Raising a lower bound with batches of operators: 7 electrons in 5 orbitals of SCl at 1.97 Å

SCl, with its nuclei 1.97 Å apart along z. We keep 7 electrons in 5 localized ROHF/cc-pVDZ orbitals of the doublet, and freeze the other 26. Filled in the mean field: 1 = py(Cl), 2 = px(Cl), 3 = σ(S–Cl). Half filled: 4 = py(S). Empty: 5 = σ*(S–Cl).

Let a_p and b_p remove an up and a down electron from orbital p, and E_pq = a_p†a_q + b_p†b_q. Then H = Σ h_pq E_pq + ½ Σ (pq|rs) (E_pq E_rs − δ_qr E_ps) is defined by these rounded integrals, with h_pq = h_qp and (pq|rs) = (qp|rs) = (rs|pq). Any others are set to zero. That can drop small repulsion integrals, apart from their mean field, which we add to h. With that and the rounding, this H is only a model of the active space. Energies are in millihartree.
h11 = −2988, h22 = −2993, h33 = −3415, h44 = −2189, h55 = −2450, h14 = 132, h35 = 314
(11|11) = 492, (11|22) = 455, (11|33) = 433, (11|44) = 280, (11|55) = 365, (22|22) = 533, (22|33) = 428, (22|44) = 255, (22|55) = 361, (33|33) = 594, (33|44) = 362, (33|55) = 463, (44|44) = 452, (44|55) = 371, (55|55) = 426
(12|12) = 27, (13|13) = 35, (14|14) = 39, (15|15) = 17, (23|23) = 29, (24|24) = 3, (25|25) = 16, (34|34) = 11, (35|35) = 108, (45|45) = 20
(11|14) = −61, (11|35) = −87, (22|14) = −60, (22|35) = −102, (33|14) = −3, (33|35) = −33, (44|14) = 54, (44|35) = 69, (55|14) = 8, (55|35) = 6
(12|24) = −8, (13|15) = −15, (13|34) = 6, (13|45) = 15, (14|35) = 49, (15|34) = 6, (23|25) = −19, (34|45) = 13

E₀ is the lowest energy of this finite-basis H for N↑ = 4 up and N↓ = 3 down electrons. Write u_p = a_p†a_p and d_p = b_p†b_p for the occupations. ⟨H⟩ is linear in the moments, the expectation values of normal-ordered products, which make up the reduced density matrices (RDMs). As H is real, we can take the state to be real, so that a product and its adjoint have the same moment. Minimizing ⟨H⟩ over all values of the moments that meet a chosen set of necessary conditions is a semidefinite program, and gives a lower bound (the variational 2-RDM method, or bootstrap).

The N-representability conditions that we impose are:
- Sum rules: ⟨(N↑ − 4)X⟩ = ⟨(N↓ − 3)X⟩ = 0, where X is 1, a_p†a_q or b_p†b_q.
- Box bounds: a product of occupations has a moment between 0 and 1, and any other moment is within ±0.5.
- ⟨A†A⟩ ≥ 0 for each single operator A that is a product of one or two creators or annihilators.
- The square O†O has ⟨O†O⟩ ≥ 0 for every real combination O of the operators in a chosen basis, so that their moment matrix ⟨A†B⟩ is positive semidefinite. It has a block for each way of changing N↑ and N↓: a†a (with b†b and 1), a†b, b†a, aa, ba, bb, a†a†, a†b†, b†b†, a, b, a† and b†. Complete blocks give the P (pair), Q (hole pair) and G (particle–hole) conditions.

This H is small enough to diagonalize, so we do that first. To make a trial state, we take the main kets of the exact lowest state, and optimize and round their amplitudes. This trial state, which we don't normalize, gives an upper bound. In its kets, pq creates the singlet pair a_p†b_q† + a_q†b_p†, pp creates a_p†b_p†, and a lone p creates a_p†.
ψ = 100|11 22 33 4⟩ − 8|11 22 55 4⟩ + 5|22 35 44 1⟩ − 4|22 33 44 1⟩ − 2|11 22 34 5⟩ − 2|11 33 55 4⟩ − 2|22 33 55 4⟩ − |22 44 55 1⟩
Its energy is U ≈ −12552.867, and its correlation energy, counted from its first ket, is 13.9. The orbitals hold 1.99, 2.00, 1.98, 1.01 and 0.02 electrons. By the gap we mean U minus the lower bound, and by a gain or loss a rise or fall of the lower bound. We also solve with complete blocks beforehand, and use that bound and E₀ to judge our progress and decide when to stop.

We start from 45 operators, and add 27 by a quick search that, after each solve, takes the candidate with the highest estimated gain per operator. That gives this basis:
Complete blocks: aa, ba, bb
Block a†b: a3†b1, a3†b4, a5†b4
Block a†a†: a1†a3†, a1†a5†, a3†a4†, a4†a5†
Block a†b†: all but a2†b5†, a3†b4†, a3†b5†, a5†b1† and a5†b2†
The bound is then −12645.4.

For a large molecule, one solve for each operator is too slow, so here we add batches of up to 7. A candidate is an operator or small group that would give its block a negative eigenvalue at the minimizer, and its square is that of the lowest eigenvector. In each round we shortlist up to 80 candidates, by cheap estimates that use ψ. Choices are made before rounding, and ties or very near ties are broken arbitrarily. Gains, losses and computed bounds follow from the rounded gaps, so a very small gain or loss shows as zero. Moments, matrix entries, weights and other diagnostics are each rounded from unrounded values, so they can disagree in the last digits, or show as zero when small. Numbers are computed in floating point unless they are called proved. Proved bounds are rounded outwards, and the windows between them come from the printed numbers, as do percentages. By the minimizer we mean the optimal moments, taken near their analytic centre if they aren't unique.

If a square averages to −v at the minimizer, forcing it up to zero should raise the bound by about kv²/2, where k is its stiffness. A new operator often gains more than that, since it allows other squares too. One extra solve gives the stiffness of every square: 1/k = gᵀ(∇²Φ)⁻¹g, where g is the gradient of that average with respect to the independent moments, and Φ = −μ Σ log det is the interior-point solver's barrier, summed over the blocks and scalar inequalities, at the central path's point with μ = gap/200.

Candidates can overlap, if they push the minimizer the same way. With C_ij = g_iᵀ(∇²Φ)⁻¹g_j, the overlap of two is C_ij/√(C_ii C_jj), and a batch's joint estimate is the maximum of w·v − wᵀCw/2 over weights w ≥ 0. We fill batches in several ways: by violation per operator, by estimate per operator, by whatever adds most to the joint estimate per operator, and by estimate within each of the two most promising blocks, if that gives a full batch that is new. We then solve again for each batch and keep the best. The gains of single candidates and pairs are shown only for comparison, and the pairs are mostly those with the lowest and highest overlaps.

Round 1. The gap is 92.5.
The off-diagonal moments that lower the minimizer's energy most, relative to ψ, are ⟨d2a3†a5⟩ = 0.37 (0.02 in ψ; coefficient −204 in ⟨H⟩, counting every term with this moment), ⟨u2b3†b5⟩ = 0.31 (0.00 in ψ; coefficient −204 in ⟨H⟩), ⟨b3†b5⟩ = −0.09 (0.00 in ψ; coefficient 628 in ⟨H⟩) and ⟨d2b1†b4⟩ = 0.33 (0.04 in ψ; coefficient −104 in ⟨H⟩).
The candidates in any of the batches:
add | lowest eigenvector of the enlarged matrix | eigenvalue −v | eigenvector's square in ψ | k | kv²/2 | gain
a1†a5, a3†a4 | 0.7 a3†a4 − 0.7 a1†a5 | −0.44 | 0.005 | 380 | 37 | 7.9
u2, u3, b3†b5 | 0.7 b3†b5 − 0.5 u2 + 0.5 u3 | −0.36 | 0.008 | 280 | 18 | 16.0
a3†a1, a4†a5 | 0.8 a3†a1 + 0.6 a4†a5 | −0.34 | 0.006 | 390 | 23 | 7.3
a1†a4†, a3†a5† | 0.7 a1†a4† + 0.7 a3†a5† | −0.47 | 0 | 400 | 44 | 8.4
a2†b5† | 0.7 a2†b5† − 0.7 a2†b3† − 0.2 a3†b2† | −0.42 | 0 | 420 | 37 | 33.0
a3†b4† | 0.7 a3†b4† + 0.5 a1†b3† + 0.4 a4†b3† + 0.2 a5†b4† + … | −0.31 | 0.027 | 120 | 5.8 | 14.4
a3†b5† | 0.7 a3†b5† + 0.5 a3†b3† + 0.4 a5†b3† − 0.3 a2†b2† + … | −0.26 | 0.023 | 430 | 15 | 24.9
a5†b1† | 0.7 a5†b1† − 0.5 a1†b3† + 0.3 a3†b1† + 0.3 a4†b3† + … | −0.42 | 0.007 | 290 | 26 | 16.2
a5†b2† | 0.7 a5†b2† − 0.7 a2†b3† − 0.3 a3†b2† | −0.35 | 0 | 150 | 9.2 | 9.8
Some pairs of them:
one | other | overlap | gain from both
a1†a5, a3†a4 | a1†a4†, a3†a5† | 0.98 | 8.4
u2, u3, b3†b5 | a5†b2† | −0.37 | 33.0
a3†a1, a4†a5 | a1†a4†, a3†a5† | 0.95 | 8.4
a3†b4† | a5†b2† | −0.12 | 26.2
The batches:
filled by | candidates | sum of estimates | joint estimate | gain
most violated | a5†b1†; a2†b5†; a5†b2†; a3†b4†; a3†b5†; a1†a4†, a3†a5† | 137.0 | 192 | 73.1
highest estimates | a2†b5†; a5†b1†; a1†a4†, a3†a5†; a1†a5, a3†a4; a3†b5† | 159 | 122 | 61.3
best joint estimate | a2†b5†; a1†a4†, a3†a5†; a5†b1†; a5†b2†; a3†b5†; a3†b4† | 137.0 | 192 | 73.1
block a†a only | a1†a5, a3†a4; a3†a1, a4†a5; u2, u3, b3†b5 | 78 | 56 | 23.6
We keep a1†a4†, a3†a5†, a2†b5†, a3†b4†, a3†b5†, a5†b1† and a5†b2†.

The dual solution is a certificate: it writes ⟨H⟩ as the bound plus nonnegative terms, such as weighted squares. A term's slack is its value in ψ, so the slacks add up to the gap and show where the bound, or ψ, falls short. In a tight certificate, an operator's square can therefore have a large weight only if the operator nearly annihilates ψ. A certificate's split into squares isn't unique, so squares that we quote in different places can come from different splits.

Round 2. The gap is 19.42.
Slack in each block or other part of the certificate, leaving out any that rounds to zero: single operators 0.8, a†b 0.1, ba 1.0, bb 8.2, a†b† 9.3.
The candidates in any of the batches:
add | eigenvector | −v | in ψ | k | kv²/2 | gain
a4†a5, b4†b5 | 0.8 b4†b5 + 0.7 a4†a5 | −0.0045 | 0.0042 | 5000 | 0.05 | 0.10
d1, d2, b3†b5 | 0.7 b3†b5 − 0.5 d2 + 0.5 d1 | −0.11 | 0.009 | 190 | 1.1 | 0.67
b2†b3, b2†b5 | 0.7 b2†b3 + 0.7 b2†b5 | −0.10 | <0.001 | 320 | 1.6 | 0.95
a1†b3 | 0.7 a3†b1 + 0.7 a1†b3 + 0.08 a3†b4 + … | −0.0028 | 0.0020 | 17000 | 0.07 | 0.26
b1†b3†, b1†b5†, b3†b4†, b4†b5† | 0.7 b1†b3† + 0.5 b1†b5† − 0.5 b3†b4† + 0.2 b4†b5† | −0.13 | 0.017 | 770 | 6.5 | 4.95
b2†b3†, b2†b5† | 0.7 b2†b5† − 0.7 b2†b3† | −0.10 | 0 | 340 | 1.7 | 0.95
Some pairs of them:
one | other | overlap | gain from both
a4†a5, b4†b5 | d1, d2, b3†b5 | −0.05 | 0.75
a4†a5, b4†b5 | b1†b3†, b1†b5†, b3†b4†, b4†b5† | −0.09 | 4.99
d1, d2, b3†b5 | b2†b3†, b2†b5† | 0.97 | 0.95
b2†b3, b2†b5 | b2†b3†, b2†b5† | 0.98 | 0.95
The batches:
filled by | candidates | sum of estimates | joint estimate | gain
most violated | b2†b3†, b2†b5†; b2†b3, b2†b5; d1, d2, b3†b5 | 4.4 | 1.7 | 0.95
highest estimates | b1†b3†, b1†b5†, b3†b4†, b4†b5†; b2†b3†, b2†b5†; a1†b3 | 8.27 | 6.7 | 5.20
best joint estimate | b1†b3†, b1†b5†, b3†b4†, b4†b5†; a4†a5, b4†b5; a1†b3 | 6.62 | 6.9 | 5.23
We keep a4†a5, b4†b5, a1†b3, b1†b3†, b1†b5†, b3†b4† and b4†b5†. Since b4†b5 takes an electron from the nearly empty σ*(S–Cl), it nearly annihilates ψ, and its square averages to only 0.0071 there. The new certificate has b4†b5 in the square of b4†b5 + 0.45 a4†a5, with weight 35, and its cross terms with b4†b5 supply 31 of the coefficient 40 of ⟨a4†b5†b4a5⟩ in ⟨H⟩.

Round 3. The gap is 14.19.
Terms with most slack, taking at most one from each block: the square of b1†b5† + 0.91 b1†b3† − 0.65 b3†b4† + 0.25 b4†b5† with weight 77 has 3.1; the square of a3†b3† − 0.55 a5†b3† − 0.45 a3†b5† + 0.14 a5†b5† + … with weight 389 has 2.3; the square of b5b4 − 0.49 b4b3 + 0.15 b5b1 + 0.08 b3b1 with weight 271 has 0.8.
Off the diagonal, the energy is lowered most by ⟨a3†b3†b5a5⟩ = −0.13 (−0.08 in ψ; coefficient 216 in ⟨H⟩), ⟨u1b1†b4⟩ = 0.12 (0.04 in ψ; coefficient −122 in ⟨H⟩) and ⟨u2b1†b4⟩ = 0.12 (0.04 in ψ; coefficient −120 in ⟨H⟩).
The candidates in any of the batches:
add | eigenvector | −v | in ψ | k | kv²/2 | gain
a3†a5, a5†a3, b3†b5, b4†b1 | 0.8 b3†b5 + 0.5 a3†a5 + 0.2 b4†b1 + 0.1 a5†a3 | −0.028 | 0.017 | 19000 | 7.4 | 7.93
b1†b5, b4†b3 | 0.7 a4†a5 − 0.7 b1†b5 + 0.1 b4†b3 + 0.04 b4†b5 | −0.0033 | 0.0044 | 5200 | 0.03 | 0.28
b5†b4 | 0.9 a4†a5 + 0.3 b4†b5 + 0.3 b5†b4 | −0.00076 | 0.0012 | 6900 | <0.01 | 0.03
a3†b3, a4†b1 | 0.7 a4†b1 + 0.7 a3†b3 | −0.0032 | 0.00064 | 13000 | 0.07 | 0.28
a3†b5, a4†b4, a5†b3 | 0.7 a4†b4 + 0.7 a3†b5 − 0.1 a5†b3 | −0.0032 | 0.0018 | 7500 | 0.04 | 0.29
a4†b3 | 0.7 a4†b3 + 0.7 a3†b1 + 0.2 a3†b4 − 0.09 a5†b4 + … | −0.0015 | 0.0031 | 7200 | 0.01 | 0.08
a4†b5 | 0.7 a4†b5 − 0.6 a5†b4 + 0.4 a3†b4 − 0.06 a3†b1 + … | −0.0031 | 0.00036 | 9100 | 0.04 | 0.11
b1†b2†, b2†b4† | b1†b2† + 0.1 b2†b4† | −0.0000023 | 0.0000085 | 32000 | <0.01 | 0.00
Some pairs of them:
one | other | overlap | gain from both
a3†a5, a5†a3, b3†b5, b4†b1 | a3†b5, a4†b4, a5†b3 | 0.00 | 8.63
a3†a5, a5†a3, b3†b5, b4†b1 | b1†b2†, b2†b4† | −0.16 | 8.63
b5†b4 | a4†b3 | 0.54 | 0.08
a3†b3, a4†b1 | a3†b5, a4†b4, a5†b3 | 0.63 | 0.29
The batches:
filled by | candidates | sum of estimates | joint estimate | gain
most violated | a3†a5, a5†a3, b3†b5, b4†b1; a4†b5; b1†b5, b4†b3 | 7.47 | 7.1 | 8.18
highest estimates | a3†a5, a5†a3, b3†b5, b4†b1; a4†b5; a3†b3, a4†b1 | 7.51 | 7.1 | 8.55
best joint estimate | a3†a5, a5†a3, b3†b5, b4†b1; b1†b2†, b2†b4†; a4†b5 | 7.44 | 7.3 | 8.72
block a†a only | a3†a5, a5†a3, b3†b5, b4†b1; b1†b5, b4†b3; b5†b4 | 7.43 | 7.1 | 8.15
block a†b only | a4†b5; a3†b3, a4†b1; a3†b5, a4†b4, a5†b3; a4†b3 | 0.16 | 0.11 | 0.33
We keep a3†a5, a5†a3, b3†b5, b4†b1, a4†b5, b1†b2† and b2†b4†.

Round 4. The gap is 5.47.
Terms with most slack: the square of b3†b5 + 0.61 a3†a5 + 0.11 a5†a3 + 0.1 b4†b1 with weight 435 has 1.7; the square of a3†b4† + 0.56 a5†b1† + 0.3 a4†b3† + 0.22 a3†b1† + … with weight 78 has 1.1.
The candidates in any of the batches:
add | eigenvector | −v | in ψ | k | kv²/2 | gain
1 | 0.8 b3†b5 + 0.6 a3†a5 + 0.09 b4†b1 − 0.05 + … | −0.0020 | 0.0048 | 43000 | 0.09 | 0.22
u1 | 0.8 b3†b5 + 0.6 a3†a5 + 0.09 b4†b1 − 0.05 u1 + … | −0.0020 | 0.0048 | 43000 | 0.09 | 0.23
u2 | 0.8 b3†b5 + 0.6 a3†a5 + 0.09 b4†b1 − 0.05 u2 + … | −0.0020 | 0.0048 | 43000 | 0.09 | 0.22
u3 | 0.8 b3†b5 + 0.6 a3†a5 + 0.09 b4†b1 − 0.05 u3 + … | −0.0021 | 0.0048 | 39000 | 0.09 | 0.23
a4†a1 | 0.8 b3†b5 + 0.5 a3†a5 + 0.09 a5†a3 − 0.04 a4†a1 + … | −0.0000038 | 0.0029 | 980000 | <0.01 | 0.00
d1 | 0.8 b3†b5 + 0.6 a3†a5 + 0.09 b4†b1 − 0.05 d1 + … | −0.0022 | 0.0049 | 36000 | 0.09 | 0.23
b1†b3 | 0.8 a4†a5 + 0.5 b4†b5 − 0.4 b1†b3 | −0.0020 | 0.0036 | 14000 | 0.03 | 0.05
b1†b4 | 0.7 b3†b5 + 0.7 b1†b4 + 0.1 a5†a3 + 0.03 b4†b1 + … | −0.011 | 0.0042 | 5100 | 0.31 | 0.49
d2 | 0.8 b3†b5 + 0.6 a3†a5 + 0.09 b4†b1 − 0.05 d2 + … | −0.0022 | 0.0049 | 40000 | 0.10 | 0.23
d3 | 0.8 b3†b5 + 0.6 a3†a5 + 0.09 b4†b1 − 0.05 d3 + … | −0.0022 | 0.0050 | 32000 | 0.08 | 0.21
d4 | 0.8 b3†b5 + 0.4 a3†a5 + 0.3 d4 + 0.09 a5†a3 + … | −0.0015 | 0.0020 | 40000 | 0.05 | 0.41
b5†b3 | a3†a5 + 0.2 b3†b5 + 0.1 b5†b3 + 0.09 b4†b1 + … | −0.0082 | 0.0028 | 78000 | 2.6 | 2.51
d5 | 0.8 b3†b5 + 0.5 a3†a5 + 0.1 d5 + 0.09 a5†a3 + … | −0.00013 | 0.0031 | 580000 | <0.01 | 0.03
a1†b5 | 0.7 a5†b4 + 0.6 a1†b5 − 0.3 a3†b4 + 0.2 a3†b1 + … | −0.0011 | 0.00084 | 1800 | <0.01 | 0.01
a3†b3, a4†b1, a5†b5 | 0.7 a3†b3 + 0.6 a4†b1 + 0.3 a5†b5 | −0.0037 | 0.00035 | 35000 | 0.24 | 0.63
a3†b5, a5†b3 | a3†b5 − 0.1 a5†b3 | −0.0018 | 0.0010 | 110000 | 0.18 | 0.35
a5†b1 | 0.7 a5†b4 − 0.5 a1†b3 − 0.4 a3†b1 − 0.06 a5†b1 + … | −0.00068 | 0.0038 | 11000 | <0.01 | 0.05
Some pairs of them:
one | other | overlap | gain from both
1 | u2 | 1.00 | 0.22
1 | u3 | 1.00 | 0.23
u3 | a1†b5 | 0.17 | 0.24
d4 | a5†b1 | −0.79 | 0.57
The batches:
filled by | candidates | sum of estimates | joint estimate | gain
most violated | b1†b4; b5†b3; d1; d3; d2; u3; b1†b3 | 3.30 | 2.8 | 4.41
highest estimates | b5†b3; b1†b4; d2; a3†b5, a5†b3; d1; u1 | 3.37 | 3.5 | 4.77
best joint estimate | b5†b3; a4†a1; a3†b5, a5†b3; d2; d4; d5 | 2.93 | 4.7 | 3.48
block a†a only | b5†b3; b1†b4; d2; d1; u1; u2; 1 | 3.37 | 2.8 | 4.83
block a†b only | a3†b5, a5†b3; a3†b3, a4†b1, a5†b5; a5†b1; a1†b5 | 0.42 | 0.40 | 0.96
We keep the constant, u1, u2, d1, b1†b4, d2 and b5†b3. To see why d1 and u1 go together, note that d1|11 22 33 4⟩ = u1|11 22 33 4⟩. So this ket of ψ is annihilated by d1 − u1. Its square averages to 0.007 in ψ, against 1.0 for d1 alone. The new certificate has u1 in the square of a3†a5 + 0.94 b3†b5 − 0.35 d1 + 0.22 u1 + …, with weight 337.

Round 5. The gap is 0.644.
Slack by part: single operators 0.09, a†a 0.14, ba 0.09, bb 0.07, a†b† 0.23, b†b† 0.02.
Terms with most slack: the square of a3†a5 + 0.78 b3†b5 − 0.32 d1 + 0.29 b1†b4 + … with weight 395 has 0.11; the square of a1†b3† + 0.9 a4†b3† + 0.37 a4†b5† − 0.2 a1†b5† + … with weight 187 has 0.10.
The candidates in any of the batches:
add | eigenvector | −v | in ψ | k | kv²/2 | gain
a1†a4 | 0.8 a3†a5 + 0.4 b1†b4 + 0.3 b3†b5 + 0.3 a1†a4 + … | −0.000051 | 0.00020 | 1300000 | 0.002 | 0.014
u4 | 0.8 a3†a5 + 0.4 b1†b4 + 0.3 b3†b5 + 0.2 u4 + … | −0.000062 | 0.00020 | 2200000 | 0.004 | 0.025
b1†b5, b4†b3 | 0.7 a4†a5 − 0.6 b1†b5 + 0.3 b4†b5 + 0.06 b4†b3 | −0.0020 | 0.00064 | 25000 | 0.050 | 0.108
d3 | 0.6 b1†b4 − 0.6 b3†b5 + 0.5 a3†a5 − 0.2 d3 + … | −0.00031 | 0.00010 | 780000 | 0.037 | 0.039
d4 | 0.5 a3†a5 + 0.5 d4 + 0.4 d1 + 0.3 d2 + … | −0.00026 | 0.00016 | 400000 | 0.014 | 0.041
d5 | 0.6 b3†b5 − 0.6 b1†b4 − 0.4 a3†a5 − 0.2 d5 + … | −0.00024 | 0.000088 | 700000 | 0.020 | 0.024
a3†b5, a4†b4, a5†b3 | 0.7 a3†b5 + 0.7 a4†b4 − 0.08 a5†b3 | −0.0025 | 0.00019 | 12000 | 0.038 | 0.064
a4†b3 | 0.8 a4†b3 + 0.4 a3†b1 + 0.3 a1†b3 + 0.2 a5†b4 + … | −0.00041 | 0.00018 | 73000 | 0.006 | 0.018
a4†b4, a5†b3, a5†b5 | 0.8 a4†b4 − 0.5 a5†b5 − 0.03 a5†b3 | −0.0014 | 0.0010 | 56000 | 0.055 | 0.060
Some pairs of them:
one | other | overlap | gain from both
u4 | a4†b3 | −0.33 | 0.043
b1†b5, b4†b3 | a3†b5, a4†b4, a5†b3 | 0.88 | 0.115
d3 | d5 | 0.83 | 0.073
The batches:
filled by | candidates | sum of estimates | joint estimate | gain
most violated | b1†b5, b4†b3; a3†b5, a4†b4, a5†b3; a4†b3; d3 | 0.131 | 0.078 | 0.124
highest estimates | d3; b1†b5, b4†b3; d5; a4†b4, a5†b3, a5†b5 | 0.162 | 0.087 | 0.178
best joint estimate | d3; b1†b5, b4†b3; d4; a4†b4, a5†b3, a5†b5 | 0.156 | 0.10 | 0.178
block a†a only | d3; b1†b5, b4†b3; d5; d4; u4; a1†a4 | 0.127 | 0.089 | 0.214
We keep a1†a4, u4, b1†b5, d3, b4†b3, d4 and d5. Note that d3|11 22 33 4⟩ = u4|11 22 33 4⟩. So this ket of ψ is annihilated by d3 − u4. Its square averages to 0.009 in ψ, against 1.0 for d3 alone. The new certificate has u4 in the square of d3 + 0.87 d5 − 0.63 u4 − 1.01 + …, with weight 65.

With 35 operators added, the bound is −12553.297 and the gap is 0.430. We stop here, because little is left to gain in this way.

Gains from completing one block: a†a → 0.139; a†b → 0.080; b†a → 0.000; a†a† → 0.000; b†b† → 0.005.
Completing every block, which gives all of P, Q and G, would leave a gap of 0.260. Adding the T1 and T2 conditions as well, ⟨O†O + OO†⟩ ≥ 0 for every cubic O, would leave 0.199.

The sum-of-squares certificate for the conditions that we chose, rounded to rational numbers and verified in exact arithmetic, proves E₀ ≥ −12553.297. These are some of its main squares:
weight | operator | slack
474 | a3†b3† + 0.14 a1†b1† + 0.08 a5†b5† − 0.08 a3†b5† + … | 0.023
375 | a3†a5 + 0.83 b3†b5 + 0.47 d4 − 0.9 + … | 0.112
289 | a5†b3† − 0.73 a3†b5† + 0.13 a1†b4† + 0.05 a4†b1† + … | 0.035
239 | a3†b1† − 0.1 a3†b4† + 0.05 a5†b4† − 0.04 a5†b1† + … | 0.0002
167 | d3 + 0.96 d5 + 0.59 u2 − 1.81 + … | 0.036
84 | b5a5 + 0.11 b4a4 + 0.1 b3a5 + 0.08 b3a3 + … | 0.021
Note that a3†b3†|11 22 55 4⟩ = a5†b5†|11 22 33 4⟩. These kets have amplitudes −8 and 100 in ψ, so they cancel in a3†b3† + 0.08 a5†b5†. Its square averages to 0.00017 in ψ, against 0.0064 for a3†b3† alone.

With the trial state, we have proved −12553.297 ≤ E₀ ≤ −12552.866, a window of 0.431, or 3.1% of ψ's correlation energy. Our earlier diagonalization gave E₀ ≈ −12553.066, so the lower bound is off by 0.231 and the upper by 0.200.